Jaynes–Cummings–Hubbard model on the anisotropic triangular lattice at filling 1

Each site of the infinite anisotropic triangular lattice (parallel chains, joined by zigzag bonds) holds any number of photons a, and one two-level atom with lowering operator σ, so that n = a†a + σ†σ counts excitations. A site has 2 chain bonds and 4 zigzag bonds.
H = −Σ_chain K_ij − 2 Σ_zigzag K_ij + Σ u_i, with K_ij = a_i†a_j + h.c. and u = −20σ†σ − 20(a†σ + σ†a).
Bound e, the lowest energy per site at mean density ⟨n⟩ = 1.

Bounds and percentage ranges are rounded outwards (lower ends down, upper ends up), and the tail's coefficients down. Gaps and other percentages come from the printed numbers.

Anderson's bound writes H as a sum of overlapping cluster Hamiltonians h, each at least its lowest level. A chemical potential handles the density: replacing u by v = u + 20n shifts e by 20. Each h conserves N = Σ n, so small N can be diagonalized (levels at or near the minimum are rounded down, to certified floors). For the tail of large N, h is bounded by a sum of one-site floors, since ±K_ij ≤ n_i + n_j, and a tangent to the lower polariton, −10 − √(100 + 400n), gives u ≥ −6889/252 − (400/63)n.
A chain bond has h = −K₁₂ + 0.1(v₁ + v₂). On |σ, σ⟩, |a, σ⟩, |a, a⟩, |aσ, 0⟩, |a², 0⟩ (symmetrized) it is [0, −2√2, 0, 0, 0; −2√2, 2, −2√2, −1, 0; 0, −2√2, 4, 0, −2; 0, −1, 0, 2, −2√2; 0, 0, −2, −2√2, 4]. For N = 0…7 the lowest levels are 0, −1.562, −2.7555, −2.725, −2.517, −2.206, −1.823, −1.389. For whole n the floor is (23/63)n − 2.7338 ≥ 0.36n − 2.7338 on each end, so h ≥ 0.36N − 5.4676, which is at least −2.5876 from N = 8 on.
A zigzag bond has 2 times the h of a chain bond.
So e ≥ −20 − 2.7555 + 2 × (−5.511) ≥ −33.778.

Trial states bound e from above. The best Gutzwiller product of one-site states that was found has probabilities P(0), P(1), … ≈ 0.041, 0.918, 0.040, 0.001, <0.001, … with |⟨a⟩| = 0.33 and |⟨σ⟩| = 0.25. From its unrounded amplitudes, on-site energy −31.326 and hopping −1.087 give e ≤ −32.413. Products of clusters of 2 sites, holding 1/4 of the zigzag bonds, give −32.453. Those of 3 sites, holding 1/3 of the chain bonds and 1/3 of the zigzag bonds, give −32.480. Those of 4 sites, holding 1/4 of the chain bonds and 1/2 of the zigzag bonds, give −32.513. A pair gas starts from n = 1 everywhere, each site in its lowest state, with energy −32.3607. Exciting a bond to the normalized first-order correction to its two sites costs Δ = 24.78, with matrix element τ = 0.8378 and 1.676 on chain and zigzag bonds. Let ψ be the square root of a distribution that excites disjoint bonds with weight y² each, y = 0.033 and 0.065. As ψ ≥ 0 and no off-diagonal element of H is positive, other hops can be dropped, and a bond that is excited with probability w adds at most w(Δ − 2τ/y). The monomer–dimer recursion gives w ≥ 0.001050 and 0.004087. With 1 and 2 bonds per site that adds at most −0.2462, so e ≤ −32.606.

In the table, a cluster's bonds first have equal weights within a class, each with its share of its ends. Then each u, n and bond gets its own weight. The chemical potential is optimized for every entry. Sectors up to the listed N are certified one by one, on symmetric states, which hold the lowest level by Perron–Frobenius. Gaps from the reweighted bounds to −32.606 are relative to T = 0.475, the size of the retained hopping energy in the pair gas.
clusters | sites | N ≤ | states in the largest sector | e ≥ (equal) | e ≥ (reweighted) | gap | seconds
bonds | 2, 2 | 18 | 37 | −33.778 | −33.778 | 247% | 0.2
pairs of adjacent bonds of one class | 3, 3 | 13 | 352 | −33.426 | −33.378 | 163% | 1
triangles | 3 | 13 | 352 | −33.370 | −33.363 | 159% | 0.5
two triangles on one bond | 4, 4 | 20 | 10740 | −33.193 | −33.172 | 119% | 10

Once averaged over the lattice's symmetries, a state has the same ⟨n⟩, ⟨u⟩ and ⟨K⟩ throughout each class, and reweighting exploits that. The optimum of the equally weighted two triangles on one bond has these uncertified averages:
part | averages | its best share of the class's u or K
α: 2 sites of degree 2 | ⟨n⟩ = 1.00, ⟨u⟩ = −31.31 | <0.01
β: 2 sites of degree 3 | ⟨n⟩ = 1.00, ⟨u⟩ = −31.03 | 0.01
2 chain bonds α–β | ⟨K⟩ = 0.38 | 0.01
2 zigzag bonds α–β | ⟨K⟩ = 0.43 | 0.01
1 zigzag bond β–β | ⟨K⟩ = 0.42 | <0.01
γ: 2 sites of degree 3 | ⟨n⟩ = 1.00, ⟨u⟩ = −31.06 | 0.68
δ: 2 sites of degree 2 | ⟨n⟩ = 1.00, ⟨u⟩ = −31.22 | 0.31
1 chain bond γ–γ | ⟨K⟩ = 0.39 | 0.99
4 zigzag bonds γ–δ | ⟨K⟩ = 0.41 | 0.99
After reweighting, ⟨u⟩ = −31.13 to −31.11 on sites, ⟨K⟩ = 0.38 on chain bonds and ⟨K⟩ = 0.42 on zigzag bonds. Leaving the weights of n, of u or of the bonds unoptimized gives −33.187, −33.192 or −33.183. With all weights free, also making equivalent sites agree on every P(n) up to n = 4 gives −33.169. Thus −33.169 ≤ e ≤ −32.606, and the Gutzwiller bound is too high by 40% to 160% of T.

With the hopping scaled by s, using reweighted triangles:
s | e ≥ | Gutzwiller e ≤
1/4 | −32.409 | −32.360
1/2 | −32.571 | −32.360
3/4 | −32.878 | −32.360
5/4 | −34.052 | −32.951
3/2 | −34.950 | −33.871
2 | −37.306 | −36.384
As e is concave in s, the true hopping energy at s = 1 is at least (−34.95 + 32.606)/0.5 = −4.688 and at most (−32.606 + 32.409)/0.75 < −0.262.